⁵⁰V in the s1/2–d3/2–f7/2 shell model with a Gaussian force

⁵⁰V is modelled as nine protons and 13 neutrons outside an inert ²⁸Si core, in the finite basis of the orbits 1s1/2, 0d3/2 and 0f7/2 at ε = 0, 1.3 and 3.6 MeV. They interact only through the force v exp(−r₁₂²/b²), for oscillator orbitals of length b, with v = −30, −30, 6 and 6 MeV in triplet-even, singlet-even, triplet-odd and singlet-odd states. Bound the ground-state energy E, the lowest of 2,776 levels.

Bounds are rounded outwards (lower ones down, upper ones up). Gaps come from the printed numbers.

Some diagonal elements of the interaction V, in MeV:
d3/2–d3/2, J = 0…3: −1.40, −1.21, −0.35, −1.93
d3/2–f7/2, J = 2…5: −2.39, −1.29, −0.73, −1.81 (T = 0) and 0.34, −0.12, 0.11, −1.45 (T = 1)
f7/2–f7/2, J = 0…7: −1.79, −0.94, −0.65, −0.77, −0.28, −0.79, −0.14, −1.94
Between J = 0 pairs in s1/2, d3/2, f7/2, V ≈ [−2.44, −0.66, −0.78; −0.66, −1.40, −1.71; −0.78, −1.71, −1.79].

Average over all determinants of protons (s1/2)² (d3/2)⁴ (f7/2)³, neutrons (s1/2)² (d3/2)⁴ (f7/2)⁷. Pair counts times means of the unrounded V, isospin 0 then 1, are 3·(−2.4413) + 3·(−2.4413) for s1/2–s1/2, 8·(−1.6679) + 24·(−0.3706) for s1/2–d3/2, 10·(−1.3115) + 30·(−0.2994) for s1/2–f7/2, 10·(−1.7175) + 18·(−0.5284) for d3/2–d3/2, 20·(−1.4869) + 60·(−0.4405) for d3/2–f7/2 and 11.8125·(−1.2783) + 33.1875·(−0.3351) for f7/2–f7/2. With Σε = 46.4, this centroid gives E ≤ −121.65.

H is the sum over 231 pairs of V + (ε₁ + ε₂)/21, whose lowest eigenvalues, with their (J, T), are at least −3.827 (0⁺, 1), −3.181 (1⁺, 0), −2.416 (1⁺, 0) and −2.159 (2⁻, 0). So E ≥ 231·(−3.827) ≥ −884.04.

Minimizing ⟨H⟩ over two-body density matrices that obey necessary conditions gives a lower bound. Coupled to good angular momentum, the matrix has 47 entries, with ⟨T²⟩ ≥ 6. D, Q and G require ⟨O†O⟩ ≥ 0 for O = aa, a†a† and a†a, and T1 and T2 require ⟨O†O + OO†⟩ ≥ 0 for a†a†a† and a†a†a, in blocks labelled by the rank, parity and isospin of O. Where a row's optimum clearly violates a block not yet imposed, one is named. The last row gives up isospin averaging, to fix exactly Z = 9 valence protons.
conditions | blocks, largest size | E ≥ | gap | violated eigenvalue | time
D | 18, 4 | −884.02 | 32341% | G(1⁺, 0): −39 | 20 ms
DQ | 36, 4 | −157.13 | 1410% | G(1⁺, 0): −1.1 | 30 ms
DG | 42, 5 | −131.12 | 303% | Q(1⁺, 0): −0.20 | 50 ms
DQG | 60, 5 | −127.98 | 169% | T2(9/2⁻, 1/2): −0.062 | 80 ms
+T1 | 93, 13 | −127.98 | 169% | T2(9/2⁻, 1/2): −0.062 | 0.2 s
+T2 | 132, 38 | −126.56 | 109% | – | 0.5 s
+sharp Z | 144, 76 | −125.06 | 45% | – | 9 s
From above, Hartree–Fock (0.3 s) gives −122.95 and diagonalization in the better parity sector (1,398 states, 0.6 s) gives −124.00. So −125.06 ≤ E ≤ −124.00 MeV, with the lower bound from the +sharp Z row, whose own certificate isn't printed. Gaps to that upper bound are shares of 2.35 MeV, the trial state's gain below the centroid.

In the trial state, the DQG certificate's squares make up its gap of 3.98 MeV (G 64%, Q 36%). Of its 24 G blocks, these matter most. Listed, from unrounded values, are the lowest eigenvalue at the DQ optimum, the MeV lost if the block is dropped, its squares' value in the trial state, and the main transitions in its leading square.
block | eigenvalue | loss | value | transitions
(1⁺, 0) | −1.12 | 1.0 | 0.30 | 98% d3/2→d3/2
(7⁺, 0) | −1.12 | 0.84 | 1.27 | 100% f7/2→f7/2
(3⁺, 0) | −1.12 | 0.63 | 0.11 | 83% f7/2→f7/2, 17% d3/2→d3/2
(5⁺, 0) | −1.12 | 0.60 | 0.29 | 100% f7/2→f7/2
(2⁻, 0) | −0.78 | 0.28 | 0.18 | 93% f7/2→d3/2, 7% d3/2→f7/2
(3⁻, 0) | −0.78 | 0.11 | 0.20 | 76% f7/2→s1/2, 18% f7/2→d3/2
(5⁻, 0) | −0.78 | 0.045 | 0.17 | 88% f7/2→d3/2, 12% d3/2→f7/2

The orbits' occupations (uncertified), and the number of pairs in the fullest J = 0 isotriplet, with I the total spin:
optimum | s1/2 | d3/2 | f7/2 | pairs | ⟨I²⟩
DQ | 3.60 | 6.89 | 11.51 | 16.56 | −300.7
DQG | 3.94 | 7.71 | 10.34 | 3.51 | 0.1
+T1 | 3.94 | 7.71 | 10.34 | 3.51 | 0.1
+T2 | 3.97 | 7.79 | 10.24 | 3.25 | 0.6
Hartree–Fock | 4.00 | 8.00 | 10.00 | 3.00 | 42.0
diagonalization | 3.99 | 7.91 | 10.10 | 3.02 | 42.0

The lowest level of each of these spins, with the same H, has these two lower bounds and upper bound:
I | DQG | +T2, proton number fixed exactly | E ≤
0 | −127.98 | −124.11 | −121.05
1 | −127.97 | −124.57 | −122.39
2 | −127.95 | −124.87 | −123.48
3 | −127.91 | −125.03 | −123.44
4 | −127.85 | −125.05 | −123.79
5 | −127.78 | −124.94 | −123.55
6 | −127.69 | −124.74 | −124.00
These figures can't order I = 0, 1, 2, 3, 4 or 5 against I = 6.